Anticommutation bounds for the Kitaev–Γ model on an 8-site fragment of the triangular lattice

With Pauli matrices X, Y, Z on 8 sites, H is the sum of
2XᵢXⱼ + YᵢZⱼ + ZᵢYⱼ on i–j = 1–5, 2–6, 3–7, 4–8
2YᵢYⱼ + XᵢZⱼ + ZᵢXⱼ on i–j = 1–2, 3–4, 5–6, 7–8
2ZᵢZⱼ + XᵢYⱼ + YᵢXⱼ on i–j = 1–6, 2–3, 4–7
Bound its lowest eigenvalue E₀.

Bounds, including those on the stars' eigenvalues, are rounded outwards (lower ones down, upper ones up). Percentages come from the printed bounds.

The 33 terms alone give E₀ ≥ −11×2 − 22×1 = −44. If strings P anticommute in pairs, (Σ cP)² = Σ c². Split H into such groups, and add up their minima:
  2X₁X₅ + 2Y₅Y₆ + Y₁X₆ ≥ −3
  Y₁Z₅ + X₁Z₂ ≥ −√2
  Z₁Y₅ + X₅Z₆ ≥ −√2
  2X₂X₆ + 2Y₁Y₂ + 2Z₁Z₆ ≥ −√12
  Y₂Z₆ + Z₅X₆ + X₁Y₆ ≥ −√3
  Z₂Y₆ + Z₁X₂ + Y₂X₃ ≥ −√3
  2X₃X₇ + 2Y₃Y₄ + 2Z₂Z₃ ≥ −√12
  Y₃Z₇ + Z₃X₄ + Y₄X₇ ≥ −√3
  Z₃Y₇ + X₃Z₄ + X₂Y₃ ≥ −√3
  2X₄X₈ + 2Y₇Y₈ + 2Z₄Z₇ ≥ −√12
  Y₄Z₈ + Z₇X₈ + X₄Y₇ ≥ −√3
  Z₄Y₈ + X₇Z₈ ≥ −√2
So E₀ ≥ −3 − 3×√2 − 3×√12 − 5×√3 ≥ −26.296.

Halving some terms between two groups does better:
  2X₁X₅ + 2Y₅Y₆ + Y₁X₆ ≥ −3
  Y₁Z₅ + X₁Z₂ + Z₁Z₆ ≥ −√3
  Z₁Y₅ + X₅Z₆ + 0.5X₁Y₆ ≥ −1.5
  2X₂X₆ + 2Y₁Y₂ + Z₁Z₆ ≥ −3
  Y₂Z₆ + Z₅X₆ + 0.5X₁Y₆ ≥ −1.5
  Z₂Y₆ + Z₁X₂ + Y₂X₃ ≥ −√3
  2X₃X₇ + 2Y₃Y₄ + 2Z₂Z₃ ≥ −√12
  Y₃Z₇ + X₇Z₈ + 0.5X₄Y₇ ≥ −1.5
  Z₃Y₇ + X₃Z₄ + X₂Y₃ ≥ −√3
  2X₄X₈ + 2Y₇Y₈ + 2Z₄Z₇ ≥ −√12
  Y₄Z₈ + Z₇X₈ + 0.5X₄Y₇ ≥ −1.5
  Z₄Y₈ + Z₃X₄ + Y₄X₇ ≥ −√3
So E₀ ≥ −2×3 − 4×√3 − 4×1.5 − 2×√12 ≥ −25.857.

Or split H into stars, each with half of each of one site's bonds. Their lowest eigenvalues are at least −2.225 for {1,2,3,4,6,7} and −1.68 for {5,8}, so E₀ ≥ −16.71.

From above, take a stabilizer state with X₁X₅ = X₄X₈ = X₁Z₂ = Z₃X₄ = X₅Z₆ = Z₇X₈ = Z₂Z₃ = −1. The other 26 terms average 0, as each anticommutes with one of these (Y₁Z₅ with X₁Z₂, Z₁Y₅ with X₁Z₂, X₂X₆ with X₁Z₂, Y₂Z₆ with X₁Z₂, Z₂Y₆ with X₅Z₆, X₃X₇ with Z₃X₄, Y₃Z₇ with Z₃X₄, Z₃Y₇ with Z₇X₈, …). So E₀ ≤ −3×2 − 4×1 = −10.

Diagonalization certifies −14.27728 ≤ E₀ ≤ −14.27727. Relative to that upper bound, the groups are 81% off, the stars 17% and the stabilizer state 30%. A moment bound minimizes ⟨H⟩ requiring only ⟨O†O⟩ ≥ 0, for O in the span of 1 and:
  the 24 single Paulis (132 moments after symmetry): E₀ ≥ −32.954, 131% off
  the 33 terms, knowing only which anticommute (Lovász): E₀ ≥ −25.613, 79% off
  the terms, with their true products (206 moments): E₀ ≥ −16.130, 13% off
  + all strings on a site or bond (1491 moments, 1 s): E₀ ≥ −14.519, 1.7% off
  + products of touching terms (3226 moments, 12 s): E₀ ≥ −14.303, 0.18% off

Uncertified means of each type of term:
term | Lovász | last relaxation | a ground state
XX | −0.625 | −0.467 | −0.463
YZ | −0.625 | −0.156 | −0.166
ZY | −0.625 | −0.201 | −0.198
YY | −0.625 | −0.467 | −0.463
XZ | −0.625 | −0.178 | −0.182
ZX | −0.625 | −0.178 | −0.182
ZZ | −0.469 | −0.426 | −0.419
XY | −0.469 | −0.237 | −0.243
YX | −0.469 | −0.234 | −0.243